Two-dimensional H in a strip of width 0.6: a lower bound from the local energy, built term by term

An electron moves in the xz plane at distance r from a charge 1 fixed at the origin, and at distance ρ from the z axis. A hard wall confines it to ρ ≤ 0.3. E is the ground-state energy. In atomic units
  H = −∇²/2 + V, with V = −1/r.
A large variational calculation gives E ≈ 8.0634 (computed). The task is to prove a lower bound without a basis set.

The configurations are 0 ≤ ρ ≤ r with ρ ≤ 0.3. The lowest state is unique and has no nodes, so it is a function of r and ρ². With Δ = ∇², off the axis,
  |∇r|² = 1, |∇ρ|² = 1, ∇r·∇ρ = ρ/r, Δr = 1/r, Δρ = 0.

The local energy of φ = exp(−S) is
  W = Hφ/φ = V + ΔS/2 − |∇S|²/2.
For any state ψ of this form, integration by parts gives ⟨ψ|H − W|ψ⟩ = ∫|∇ψ − ψ∇φ/φ|²/2 ≥ 0, so E ≥ inf W (Barta's inequality). Here S must be finite inside the region. It may have cusps, but no kink across a line, which would add a delta function to W. W is concave in the coefficients of S, so optimizing them is a convex problem with one constraint for each configuration, and only a few constraints are active. Adding a multiple of f to S changes W at the rate Δf/2 − ∇S·∇f. It can raise the best bound by at most its coefficient times the sum of these rates, weighted by the active constraints' Lagrange multipliers. Limits are for ε → 0⁺. Where W diverges, the constraint is that its leading coefficient is not negative, and the rates are those of that coefficient. The rates use the printed coefficients. Multipliers and optimized values are only computed. The multipliers add up to 1, apart from those where W diverges, and negligible ones are left out. “Proved” means that W ≥ the bound, with its denominators cleared, was verified rigorously for all configurations by Bernstein subdivision. Proved bounds are rounded down, and the gaps and their percentages come from the bounds and E as printed.

Start with S = αr + β ln(0.09 − ρ²), for which
  W = (α − 2)/(2r) − α²/2 − β/(0.09 − ρ²) + 2αβρ²/(r(0.09 − ρ²)) − 2(β² + β)ρ²/(0.09 − ρ²)².
With β = −0.8 and α = 2, E ≥ 4.2 is proved, which leaves a gap of 3.9 to the computed E.
At the optimum, the active constraints are:
  (1) r = 0.146, ρ = 0.146 (perpendicular to the axis): multiplier 1
  (2) r = ε, ρ = 0 (at the origin, along the axis): εW → α/2 − 1, multiplier 4.2
Constraint (1) lies on r = ρ, where
  W = (α − 2)/(2ρ) − 100β/(9 − 100ρ²) − 20000βρ²/(9 − 100ρ²)² − (α − 200βρ/(9 − 100ρ²))²/2.

Each new term comes from a scan of simple ones, with constants sized from the variational wave function. Every candidate in turn is added, with all the coefficients roughly optimized, and one is picked by how much of the gap it closes, with a penalty for a long Δf. The other candidates shown are sampled afterwards, favouring those that gain, but leaving out any that beat it or nearly tie. Pairs of the candidates shown are tried too, though some may be skipped. A pair is kept only if it looks clearly better than those tried that include the term picked and have no tiny coefficient. The search also tries dropping a term that it added earlier, or changing any constant in it. These tries are reported only when they are adopted.

Round 1. About 55 candidates are tried for a term γf, including these:
  f = ρ⁴/(0.5 + r)², Δf = 12ρ²/(0.5 + r)² − 18ρ⁴/(r(0.5 + r)³) + 6ρ⁴/(0.5 + r)⁴.
  f = ρ²/(0.03 + ρ²), Δf = 2/(0.03 + ρ²) − 10ρ²/(0.03 + ρ²)² + 8ρ⁴/(0.03 + ρ²)³.
  f = ln(0.03 + r²), Δf = 4/(0.03 + r²) − 4r²/(0.03 + r²)².
  f = ρ⁶, Δf = 30ρ⁴.
  f = ρ²/(0.5 + r)², Δf = 2/(0.5 + r)² − 10ρ²/(r(0.5 + r)³) + 6ρ²/(0.5 + r)⁴.
With all the coefficients optimized again:
  f | rates at (1), (2) | weighted sum | best γ | bound
  ρ⁴/(0.5 + r)² | 0.067, 0 | 0.067 | 17 | 5.1
  ρ²/(0.03 + ρ²) | −26, 0 | −26 | −0.071 | 5.8
  ln(0.03 + r²) | −7.9, 0 | −7.9 | −0.044 | 4.6
  ρ⁶ | 0.0047, 0 | 0.0047 | 260 | 5.1
  ρ²/(0.5 + r)² | −2.9, 0 | −2.9 | −1.0 | 6.8
Keep ρ²/(0.5 + r)², so that S = αr + β ln(0.09 − ρ²) + γρ²/(0.5 + r)².
With γ = −1, β = −1 and α = 2.17, E ≥ 6.81 is proved, which leaves a gap of 1.3.
At the optimum, the active constraints are:
  (1) r = 0.097, ρ = 0 (along the axis): multiplier 0.62
  (2) r = 0.177, ρ = 0.177 (perpendicular to the axis): multiplier 0.38
  (3) r = 0.3, ρ = 0.3 − ε (at the wall, perpendicular to the axis): ε²W → −β²/2 − β/2, multiplier 5.5
Constraint (1) lies on ρ = 0, where
  W = (α − 2)/(2r) − α²/2 − 100β/9 + γ/(0.5 + r)².

Round 2. About 50 candidates are tried for a term δf, including these:
  f = ln(0.2 + r² − ρ²), Δf = 2/(0.2 + r² − ρ²) − 4r²/(0.2 + r² − ρ²)² + 4ρ²/(0.2 + r² − ρ²)².
  f = ρ²/(0.1 + r)², Δf = 2/(0.1 + r)² − 10ρ²/(r(0.1 + r)³) + 6ρ²/(0.1 + r)⁴.
  f = ln(0.03 + ρ²), Δf = 2/(0.03 + ρ²) − 4ρ²/(0.03 + ρ²)².
  f = r³, Δf = 9r. It makes ε⁴W → −9δ²/2 at r = 1/ε, ρ = 0, so δ = 0.
  f = ρ⁴/r, Δf = 12ρ²/r − 7ρ⁴/r³.
  f = rρ², Δf = 2r + 5ρ²/r. It makes ε²W → −δ²/50 at r = 1/ε + 0.1, ρ = 0.1, so δ = 0.
With all the coefficients optimized again:
  f | rates at (1), (2), (3) | weighted sum | best δ | bound
  ln(0.2 + r² − ρ²) | 2.3, 5, 0 | 3.3 | 0.17 | 7.34
  ρ²/(0.1 + r)² | 26, −25, 0 | 6.6 | 0.0063 | 6.84
  ln(0.03 + ρ²) | 33, −44, 0 | 3.7 | 0.055 | 7.01
  ρ⁴/r | 0, −0.27, 0 | −0.10 | −0.75 | 6.85
Keep ln(0.2 + r² − ρ²), so that S = αr + β ln(0.09 − ρ²) + γρ²/(0.5 + r)² + δ ln(0.2 + r² − ρ²).
With δ = 0.17, γ = −0.77, β = −1 and α = 2.02, E ≥ 7.32 is proved, which leaves a gap of 0.74.
At the optimum, the active constraints are:
  (1) r = 0.34, ρ = 0 (along the axis): multiplier 0.53
  (2) r = 0.16, ρ = 0.16 (perpendicular to the axis): multiplier 0.33
  (3) r = 0.037, ρ = 0 (along the axis): multiplier 0.14
  (4) r = 0.3, ρ = 0.3 − ε (at the wall, perpendicular to the axis): ε²W → −β²/2 − β/2, multiplier 12

Round 3. About 50 candidates are tried for a term ηf, including these:
  f = rρ²/(0.5 + r), Δf = 2r/(0.5 + r) + 5ρ²/(r(0.5 + r)) − 7ρ²/(0.5 + r)² + 2rρ²/(0.5 + r)³.
  f = ρ²/(0.1 + r)².
  f = ln(0.03 + ρ²).
  f = r³. It makes ε⁴W → −9η²/2 at r = 1/ε, ρ = 0, so η = 0.
With all the coefficients optimized again:
  f | rates at (1), (2), (3), (4) | weighted sum | best η | bound
  rρ²/(0.5 + r) | 0.40, −0.045, 0.069, 0 | 0.21 | 0.19 | 7.37
  ρ²/(0.1 + r)² | 5.2, −26, 53, 0 | 1.6 | no gain (meaning under about 1% of what is left to gain)
  ln(0.03 + ρ²) | 33, −36, 33, 0 | 10 | 0.031 | 7.56
Keep ln(0.03 + ρ²), so that S = αr + β ln(0.09 − ρ²) + γρ²/(0.5 + r)² + δ ln(0.2 + r² − ρ²) + η ln(0.03 + ρ²).
With η = 0.03, δ = 0.22, γ = −1.06, β = −1 and α = 2.02, E ≥ 7.55 is proved, which leaves a gap of 0.51.
At the optimum, the active constraints are:
  (1) r = 0.3, ρ = 0.076 (at 15° to the axis): multiplier 0.58
  (2) r = 0.164, ρ = 0.164 (perpendicular to the axis): multiplier 0.27
  (3) r = 0.037, ρ = 0 (along the axis): multiplier 0.15
  (4) r = 0.3, ρ = 0.3 − ε (at the wall, perpendicular to the axis): ε²W → −β²/2 − β/2, multiplier 11

Round 4. About 50 candidates are tried for a term ζf, including these:
  f = ρ⁶.
  f = ρ⁶/r⁵, Δf = 30ρ⁴/r⁵ − 35ρ⁶/r⁷.
  f = ρ²/(0.1 + r), Δf = 2/(0.1 + r) − 5ρ²/(r(0.1 + r)²) + 2ρ²/(0.1 + r)³.
  f = ρ⁴/(0.1 + r)³, Δf = 12ρ²/(0.1 + r)³ − 27ρ⁴/(r(0.1 + r)⁴) + 12ρ⁴/(0.1 + r)⁵.
With all the coefficients optimized again:
  f | rates at (1), (2), (3), (4) | weighted sum | best ζ | bound
  ρ⁶ | 0.00047, 0.0060, 0, 0 | 0.0019 | 11 | 7.58
  ρ⁶/r⁵ | 0.18, −22, 0, 0 | −5.8 | −0.0034 | 7.58
  ρ²/(0.1 + r) | 1.6, −6.5, 7.3, 0 | 0.27 | 0.099 | 7.58
  ρ⁴/(0.1 + r)³ | 0.45, −3.6, 0, 0 | −0.71 | −0.062 | 7.60
Keep ρ⁴/(0.1 + r)³, so that S = αr + β ln(0.09 − ρ²) + γρ²/(0.5 + r)² + δ ln(0.2 + r² − ρ²) + η ln(0.03 + ρ²) + ζρ⁴/(0.1 + r)³.
With ζ = −0.06, η = 0.025, δ = 0.22, γ = −0.96, β = −1 and α = 2.01, E ≥ 7.58 is proved, which leaves a gap of 0.48.
At the optimum, the active constraints are:
  (1) r = 0.31, ρ = 0.074 (at 14° to the axis): multiplier 0.52
  (2) r = 0.131, ρ = 0.102 (at 51° to the axis): multiplier 0.22
  (3) r = 0.145, ρ = 0.145 (perpendicular to the axis): multiplier 0.2
  (4) r = 0.022, ρ = 0 (along the axis): multiplier 0.06
  (5) r = 0.3, ρ = 0.3 − ε (at the wall, perpendicular to the axis): ε²W → −β²/2 − β/2, multiplier 14

Round 5. About 50 candidates are tried for a term κf, including these:
  f = ρ²/(0.03 + ρ²).
  f = ρ⁴/(0.5 + r)³, Δf = 12ρ²/(0.5 + r)³ − 27ρ⁴/(r(0.5 + r)⁴) + 12ρ⁴/(0.5 + r)⁵.
  f = ρ⁴/(0.2 + r)³, Δf = 12ρ²/(0.2 + r)³ − 27ρ⁴/(r(0.2 + r)⁴) + 12ρ⁴/(0.2 + r)⁵.
  f = rρ²/(0.3 + r²), Δf = 2r/(0.3 + r²) + 5ρ²/(r(0.3 + r²)) − 16rρ²/(0.3 + r²)² + 8r³ρ²/(0.3 + r²)³.
With all the coefficients optimized again:
  f | rates at (1), (2), (3), (4), (5) | weighted sum | best κ | bound
  ρ²/(0.03 + ρ²) | 1.6, −15, −27, 33, 0 | −5.9 | −0.032 | 7.71
  ρ⁴/(0.5 + r)³ | 0.053, 0.13, 0.037, 0, 0 | 0.064 | 0.93 | 7.64
  ρ⁴/(0.2 + r)³ | 0.21, 0.62, −0.47, 0, 0 | 0.15 | 0.38 | 7.63
  rρ²/(0.3 + r²) | 0.55, 0.50, 0.26, 0.073, 0 | 0.45 | 0.46 | 7.68
Keep ρ²/(0.03 + ρ²), so that S = αr + β ln(0.09 − ρ²) + γρ²/(0.5 + r)² + δ ln(0.2 + r² − ρ²) + η ln(0.03 + ρ²) + ζρ⁴/(0.1 + r)³ + κρ²/(0.03 + ρ²).
With κ = −0.03, ζ = −0.13, η = 0.063, δ = 0.24, γ = −1.07, β = −1 and α = 2.02, E ≥ 7.68 is proved, which leaves a gap of 0.38.

In all, S = 2.02r − ln(0.09 − ρ²) − 1.07ρ²/(0.5 + r)² + 0.24 ln(0.2 + r² − ρ²) + 0.063 ln(0.03 + ρ²) − 0.13ρ⁴/(0.1 + r)³ − 0.03ρ²/(0.03 + ρ²)
gives E ≥ 7.68. The gap is 9.9% of the first one. Optimized, all the terms give 7.71, and leaving out one that was added earlier would give:
  without ρ²/(0.5 + r)²: 7.08
  without ln(0.2 + r² − ρ²): 7.07
  without ln(0.03 + ρ²): 7.47
  without ρ⁴/(0.1 + r)³: 7.58